Zero-energy scattering off a soft barrier

(a) In three dimensions H = −∇² + V (ħ²/2m = 1), with V = 2 − 2r for r < 1 and V = 0 beyond. The regular zero-energy solution with ℓ = 1 has the radial part r(1 − a/r³) outside. Enclose a.
(b) As in (a), with V = 2 − 2r³ in place of 2 − 2r.

Bounds are rounded outwards (lower ones down, upper ones up). Gaps and percentages come from the rounded numbers as printed.

(a) Write that part as rf. Then f + Kf = 1, where K takes each rⁿ in Vf to ((n + 5)/3 − rⁿ⁺²)/((n + 2)(n + 5)). K is positive for the product (f, g) = (1/3)∫Vfg r⁴dr, and a = (1, (1 + K)⁻¹1). The Born terms are mₖ = (1, Kᵏ1).

m₀ = (1, 1) = 2/15 − 1/9 = 1/45. As K ≥ 0, a ≤ 1/45 < 0.0222223.

K1 = 1/9 − r²/5 + r³/9, so m₁ = (1, K1) = 2/135 − 1/81 − 2/105 + 7/270 − 2/243 = 19/17010. Schwinger's a ≥ 2(1, g) − (g, (1 + K)g) with constant g gives a ≥ m₀²/(m₀ + m₁) = (1/45)²/(397/17010) = 42/1985 > 0.0211586.

m₂ = (K1, K1) = 2/1215 − 1/729 − 4/945 + 7/1215 + 62/54675 − 19/3375 + 46/13365 − 1/1458 = 2659/42099750. The same step on m₀ − a = (1, K(1 + K)⁻¹1) gives a ≤ m₀ − m₁²/(m₁ + m₂) = 1/45 − (19/17010)²/(24842/21049875) < 0.0211651.

So 0.0211586 ≤ a ≤ 0.0211651, a gap of 0.031% of a itself. Numerically (uncertified) a ≈ 0.02116492. On the same scale the lower bound misses it by 0.030%, and the upper bounds 0.0222223 and 0.0211651 by 5.0% and under 0.001%. The partial sums of the Born series Σ(−1)ᵏmₖ are 0.0222, 0.0211 and 0.0212.

(b) m₀ = (1, 1) = 2/15 − 1/12 = 1/20. As K ≥ 0, a ≤ 1/20 = 0.05.

K1 = 1/5 − r²/5 + r⁵/20, so m₁ = (1, K1) = 2/75 − 2/105 − 1/60 + 1/60 − 1/390 = 23/4550. Schwinger's a ≥ 2(1, g) − (g, (1 + K)g) with constant g gives a ≥ m₀²/(m₀ + m₁) = (1/20)²/(501/9100) = 91/2004 > 0.0454091.

m₂ = (K1, K1) = 2/375 − 4/525 − 1/300 + 2/675 + 1/150 − 1/300 − 1/975 + 1/1000 − 1/10800 = 2747/4914000. The same step on m₀ − a = (1, K(1 + K)⁻¹1) gives a ≤ m₀ − m₁²/(m₁ + m₂) = 1/20 − (23/4550)²/(3941/702000) < 0.0454485.

So 0.0454091 ≤ a ≤ 0.0454485, a gap of 0.087% of a itself. Numerically (uncertified) a ≈ 0.04544744. On the same scale the lower bound misses it by 0.084%, and the upper bounds 0.0500000 and 0.0454485 by 10% and 0.0023%. The partial sums of the Born series Σ(−1)ᵏmₖ are 0.0500, 0.0449 and 0.0455.